Gap between bands 1 and 2 in the continuum model of graphene twisted by 1.5°

Write wave vectors in the basis of two unit moiré reciprocal vectors, the second 60° anticlockwise of the first, so that G has integer entries and K = (1/3, 1/3). In one valley and in meV, layer 1 has 450 σ·p with p = k + G + K, and layer 2 has 450 σ·p with p = k + G − K. Tunnelling from 2 to 1 is T = Σ (70 + 100 σ·n) exp(iq·r), over q = (−1/3, −1/3), (2/3, −1/3), (−1/3, 2/3), where n is q's direction turned anticlockwise by 90°. Number the bands in order as …, −1, 1, …, continuing from the bare cones. Bound Δ = min E₂(k) − max E₁(k).

Bounds, including those on ‖W‖ and |k| below, are rounded outwards (lower ones down, upper ones up). Percentages and bounds on Δ come from the printed numbers.

T is 70 times one sum of three phases on its diagonal, and 100 times two others off it, and the three sums' squared sizes add up to 9. So W, which is all of H but the kinetic term, has ‖W‖ ≤ 3√(70² + 100²) ≤ 367.

H has no lowest level, so a truncated matrix A gives no bound by itself. In the window |E| < 230, and for |k| ≤ 0.578, an omitted wave keeps a margin d = 450(|G ± K| − 0.578) − 367 − 230. If every d is positive, the omitted block of H − E has an inverse between ±1/d, even while W is being switched on. So by the Schur complement, with N states kept, bands 1 and 2 lie between levels N/2 + 1 and N/2 + 2 of A − R and the same levels of A + R, where R = Σ W|p⟩⟨p|W/d over the omitted states. A bound counts only if it falls inside the window. Where a coarse search puts the edges:

states | least d | E₁ at Γ, in A | certified | E₂ at (0, 1/6), in A | certified
24 | 450(√(7/3) − 0.578) − 597 ≈ −170 | 73.65 | no bound | 110.15 | no bound
48 | 450(√(13/3) − 0.578) − 597 ≈ 80 | 72.93 | [70.0, 75.0] | 109.35 | [106.6, 111.1]
108 | 450(√(25/3) − 0.578) − 597 ≈ 442 | 72.918 | [72.917, 72.919] | 109.316 | [109.315, 109.317]

In A, E₁ is too high with 24 or 48 states, and E₂ is too high with 24 or 48 states. Threefold rotations leave 1/3 of the zone, a polygon with corners Γ = (0, 0), M′ = (1/2, −1/2), M = (0, 1/2), K′ = (2/3, −1/3) and K = (1/3, 1/3).

k | bare cones | E₁ | E₂
Γ | 260, 260 | [72.9, 73.0] | [119.0, 119.1]
M′ | 130, 130 | [28.0, 28.1] | [173.7, 173.8]
K | 0, 260 | [−0.1, 0.1] | [195.1, 195.2]
K′ | 0, 260 | [−0.1, 0.1] | [195.1, 195.2]

A is affine in k. On a triangle, the top Ritz value of A + R in the centre's states up to band 1 is convex, and so greatest at a corner. Six triangles give E₁ ≤ 98.3:

corners | top Ritz value there
Γ, M, (1/6, 1/6) | 95.0, 51.2, 41.6
Γ, (1/3, −1/6), K | 98.3, 47.8, 44.8
Γ, M′, (1/3, −1/6) | 95.0, 51.2, 41.6
(1/6, 1/6), M, K | 42.2, 45.8, 8.9
(1/3, −1/6), M′, K′ | 42.2, 45.8, 8.9
(1/3, −1/6), K′, K | 40.6, 31.4, 61.6

For E₂, add to A − R a large multiple of the projector on the centre's states up to band 1. By its rank, the least eigenvalue is still at most the level that bounds E₂. That is concave, and so least at a corner. Six triangles give E₂ ≥ 76.5:

corners | least eigenvalue there
Γ, M, (1/6, 1/6) | 76.5, 134.6, 133.7
Γ, (1/3, −1/6), K | 80.4, 127.2, 154.0
Γ, M′, (1/3, −1/6) | 76.5, 134.6, 133.7
(1/6, 1/6), M, K | 129.7, 153.0, 189.5
(1/3, −1/6), M′, K′ | 129.7, 153.0, 189.5
(1/3, −1/6), K′, K | 136.8, 167.4, 140.0

Conversely, E₁ ≥ 72.917 at Γ and E₂ ≤ 108.883 at (0, 9/64), found by the bisection below, so Δ ≤ 35.966. The slack is the distance to that, as a share of its size. Now bisect the worst cell repeatedly, each half keeping its parent's bound if that is better.

triangles | max E₁ ≤ | min E₂ ≥ | Δ ≥ | slack | time
6 + 6 | 98.3 | 76.5 | −21.8 | 161% | 0.2 s
24 + 24 | 74.8 | 106.6 | 31.8 | 12% | 1.0 s
100 + 100 | 72.919 | 108.858 | 35.939 | 0.075% | 4.7 s

So 35.939 ≤ Δ ≤ 35.966 meV. Discarding the cells whose bounds rule them out puts the maximum within 0.0023 of Γ and the minimum within 0.057 of (0, 9/64), up to symmetry, so the gap is indirect.